13 repelling beads joined by 18 springs

Classical beads a to m move in three dimensions. Each of the springs ab, ak, bc, bg, bm, cd, ch, de, dj, dl, ef, eh, fg, fi, fk, gh, ij, lm has the energy r²/2, and each of the 78 pairs of beads adds −ln r, r being their distance. Springs can cross. Enclose the lowest energy E₀.

Bounds are rounded outwards (lower ones down, upper ones up), the best c down, and energies in other dimensions up. Gaps come from the printed bounds.

For any w > 0, −ln r ≥ m(w) − wr²/2 with m = (1 + ln w)/2, and equality at w = 1/r². Giving each pair a weight w leaves Σ m(w) plus a quadratic form in the positions, with the matrix Ω = L − L(w), where L is the springs' graph Laplacian and L(w) that of the weights. So Ω ⪰ 0 proves E₀ ≥ Σ m(w).

Equal weights. The degrees are 2, 4, 3, 4, 3, 4, 3, 3, 2, 2, 2, 2, 2, and det(λ − L) = λ(λ − 2)²(λ − 3)³(λ² − 6λ + 4)²(λ³ − 11λ² + 34λ − 26). Its lowest nonzero root, 0.7639, must cover the eigenvalue 13w of L(w), so w = 0.05876 (rounded down) and E₀ ≥ −71.54.

Paths. There are 18, 30, 27, 3 pairs at graph distances D = 1, 2, 3, 4. Try w = c/D². By Cauchy–Schwarz a pair's r² is at most D times the sum of r² along a shortest path, so it loads each spring there by c/D, shared equally among such paths. The loads, divided by c, are
ab bm dj dl fi fk: 1 + 4/2 + 5/3 + 1/4 = 4.9167
bc bg cd de ef fg: 1 + 4/2 + 5/3 + (1/2)/4 = 4.7917
ak ij lm: 1 + 2/2 + 4/3 + 1/4 = 3.5833
ch eh gh: 1 + 2/2 + 3/3 = 3
Loads up to 1 keep Ω ⪰ 0, so c ≈ 0.2034. The unrounded c gives m ≈ −0.2963, −0.9895, −1.3949, −1.6826 and E₀ ≥ −77.73. Testing Ω directly allows c = 0.295, for −63.23.

Free weights. E is convex in the Gram matrix of the beads, so its minimum in 12 dimensions is easy to find, and its unrounded distances give the best w, here rounded down.
pairs | D | r | w | m
ab bm dj dl fi fk | 1 | 2.449 | 0.166 | −0.39788
ak ij lm | 1 | 1.825 | 0.3 | −0.10199
bc bg cd de ef fg | 1 | 2.029 | 0.242 | −0.20941
ch eh gh | 1 | 1.563 | 0.409 | 0.05298
ac cj ek el gi gm | 2 | 4.193 | 0.0568 | −0.93411
af bk bl di dm fj | 2 | 3.533 | 0.0801 | −0.76224
ag cl cm ei ej gk | 2 | 2.727 | 0.134 | −0.50496
am ik jl | 2 | 4.600 | 0.0472 | −1.02668
bd bf df | 2 | 3.556 | 0.0791 | −0.76852
bh dh fh | 2 | 2.766 | 0.13 | −0.52011
ce cg eg | 2 | 2.204 | 0.205 | −0.29237
ad bi bj dk fl fm | 3 | 5.370 | 0.0346 | −1.18195
ae ci ck em gj gl | 3 | 4.648 | 0.0462 | −1.03739
ah hi hj hk hl hm | 3 | 4.227 | 0.0559 | −0.94210
ai al il jk jm km | 3 | 5.734 | 0.0304 | −1.24666
be cf dg | 3 | 3.457 | 0.0836 | −0.74086
aj im kl | 4 | 6.425 | 0.0242 | −1.36070
Ω has the diagonal 0.994, 2.583, 1.139, 2.583, 1.139, 2.583, 1.139, 1.048, 0.994, 0.994, 0.994, 0.994, 0.994, and exact elimination finds only the positive pivots 0.994, 1.88, 0.868, 1.98, 0.899, 1.89, 0.685, 0.004, 0.625, 0.08, 0.002, 0.02. So E₀ ≥ −57.575. Weights of 14 digits (0.01 s) give −57.497595, and with the best of 150 descents in 3D,
−57.497595 ≤ E₀ ≤ −57.497594.

Relative to the spring energy, which the virial theorem fixes at 39, the gap is 36% with equal weights, 52% with paths, 15% with the best c and under 0.0001% with free weights. The relaxed optimum spans 3 dimensions (numerically), with Σx² = 41.6, 41.6, 9.72 along its principal axes. The best energies found in 1D (−36.2226) and in 2D (−56.8301) obey the same bound.